Is Seidl's plan optimal for three electrons with a softened Coulomb repulsion?

On a continuous line, the unit cells from x = 0 to 13 have constant densities ρ = A 0.05, B 0.1, C 0.15, D 0.25, E 0.35, F 0.4, G 0.45, H 0.4, J 0.35, K 0.25, L 0.15, M 0.05, P 0.05. Pairs at distance d repel with w = 1/√(d² + 64). V is the least mean repulsion of any plan, a joint distribution of the 3 positions with density ρ.

Bounds on V are rounded outwards (lower ones down, upper ones up), and percentages come from the printed numbers. Numbers after “at least” are rounded down, and those after “within” up, as is the constant κ.

With ∫xρ = 19.25 and ∫x²ρ = 144.00, the mean d² of a pair is at most (144.00 − 370.56/3) ≈ 20.5, which would need a fixed centre of mass. As w is falling and convex in d², V ≥ 0.326.

The running totals of ρ are 0.05, 0.15, 0.3, 0.55, 0.9, 1.3, 1.75, 2.15, 2.5, 2.75, 2.9, 2.95, 3. Seidl's plan puts particles where they reach t, t + 1 and t + 2, for t uniform in (0, 1), moving linearly through
t | positions | repulsion, at the unrounded positions
0 | 0, 5.25, 7.63 | 0.315
0.05 | 1, 5.38, 7.75 | 0.325
0.15 | 2, 5.63, 8 | 0.334
0.3 | 3, 6, 8.43 | 0.340
0.5 | 3.8, 6.44, 9 | 0.343
0.55 | 4, 6.56, 9.2 | 0.343
0.75 | 4.57, 7, 10 | 0.340
0.9 | 5, 7.38, 11 | 0.334
0.95 | 5.13, 7.5, 12 | 0.324
1 | 5.25, 7.63, 13 | 0.313
Integrating over t gives V ≤ 0.33602842. The plan would be optimal if w were convex in d, but w is concave below d ≈ 5.66. The tangent at d = 10.18 stays under w down to 0, and using it on that stretch makes w convex and gives V ≥ 0.32069161. The two differ because neighbours come within 2.38.

A plan on cell centres becomes a continuous one, with the same distances, when all particles slide together across their cells. This one gives V ≤ 0.33350:
probability | cells | d | repulsion, rounded
0.05 | AHH | 7, 7, 0 | 0.09407 + 0.09407 + 0.12500 = 0.31314
0.1 | BHH | 6, 6, 0 | 0.10000 + 0.10000 + 0.12500 = 0.32500
0.05 | CGJ | 4, 6, 2 | 0.11180 + 0.10000 + 0.12127 = 0.33307
0.1 | CHJ | 5, 6, 1 | 0.10600 + 0.10000 + 0.12403 = 0.33003
0.05 | DGJ | 3, 5, 2 | 0.11704 + 0.10600 + 0.12127 = 0.34431
0.2 | DGK | 3, 6, 3 | 0.11704 + 0.10000 + 0.11704 = 0.33408
0.15 | EFL | 1, 6, 5 | 0.12403 + 0.10000 + 0.10600 = 0.33003
0.05 | EFM | 1, 7, 6 | 0.12403 + 0.09407 + 0.10000 = 0.31810
0.15 | EGJ | 2, 4, 2 | 0.12127 + 0.11180 + 0.12127 = 0.35434
0.05 | FFK | 0, 4, 4 | 0.12500 + 0.11180 + 0.11180 = 0.34860
0.05 | FFP | 0, 7, 7 | 0.12500 + 0.09407 + 0.09407 = 0.31314

For a lower bound, take any plan and round each coordinate up or down at random, independently and without bias, to a mesh of spacing h. That adds a variance of h²/6 on average, so if w″ ≤ κ the repulsion rises by at most κh²/6 for each pair, or κh²/2 in all. Here w″ peaks at d² = 96, and κ = 0.000396 suffices. Whatever the plan, each cell's weight goes equally to its ends, giving node occupations m. So for any potential u on the nodes, the rounded plan costs at least the mesh bound, Σmu + min(repulsion − Σu), minimized over all their configurations. For h = 1, with an optimal u rounded:
x = 0, 1, 2, 3, 4, 5, 6, 7, 8, 9, 10, 11, 12, 13: m = 0.025, 0.075, 0.125, 0.2, 0.3, 0.375, 0.425, 0.425, 0.375, 0.3, 0.2, 0.1, 0.05, 0.025; u = 0.00036, 0.01197, 0.0239, 0.0357, 0.04674, 0.05537, 0.06033, 0.06019, 0.05515, 0.04638, 0.0352, 0.02347, 0.01161, 0
Rounded down, Σmu is 0.141603 and the minimum is 0.19079, with particles at 5, 5 and 11.

Finer meshes, with upper bounds from sliding plans across cells of side h (the best of which stands for V in gap/V), give
h | nodes | mesh bound | κh²/2, rounded up | V ≥ | V ≤ | gap/V | time
1 | 14 | 0.33239 | 0.00020 | 0.33219 | 0.33350 | 0.39% | 0.02 s
1/2 | 27 | 0.33278 | 0.00005 | 0.33273 | 0.33307 | 0.10% | 0.01 s
1/4 | 53 | 0.332895 | 0.000013 | 0.332882 | 0.332965 | 0.025% | 0.04 s
1/8 | 105 | 0.3329237 | 0.0000031 | 0.3329206 | 0.3329415 | 0.0063% | 0.1 s
1/16 | 209 | 0.3329310 | 0.0000008 | 0.3329302 | 0.3329354 | 0.0016% | 0.7 s
1/32 | 417 | 0.33293277 | 0.00000020 | 0.33293257 | 0.33293388 | 0.00039% | 3 s

In the finest mesh plan, particles can coincide, and the centre of mass has variance 0.37, against 1.1 in Seidl's. A particle's mean distance to its nearest neighbour, by its cell, is (uncertified)
cell | A | B | C | D | E | F | G | H | J | K | L | M | P
Seidl's plan | 4.81 | 4.00 | 3.31 | 2.78 | 2.45 | 2.39 | 2.50 | 2.39 | 2.45 | 2.78 | 3.31 | 4.06 | 4.94
mesh plan | 7.00 | 5.91 | 4.56 | 3.11 | 1.43 | 0.64 | 1.99 | 0.54 | 1.66 | 3.33 | 4.82 | 6.13 | 7.11

The best of these bounds are 0.33293257 ≤ V ≤ 0.33293388, so Seidl's plan is too high by at least 0.92%. Changing the range in w = 1/√(d² + s), and taking the better of the mesh h = 1/16 and the bounds from Seidl's plan:
s | V ≥ | V ≤ | Seidl's plan | which is
6.25 | 0.688357 | 0.688378 | 0.688378 | within 0.0031%, but not proved optimal
25 | 0.472767 | 0.472781 | 0.477091 | too high by at least 0.91%
169 | 0.21903 | 0.21904 | 0.22028 | too high by at least 0.56%
576 | 0.122910 | 0.122912 | 0.123202 | too high by at least 0.23%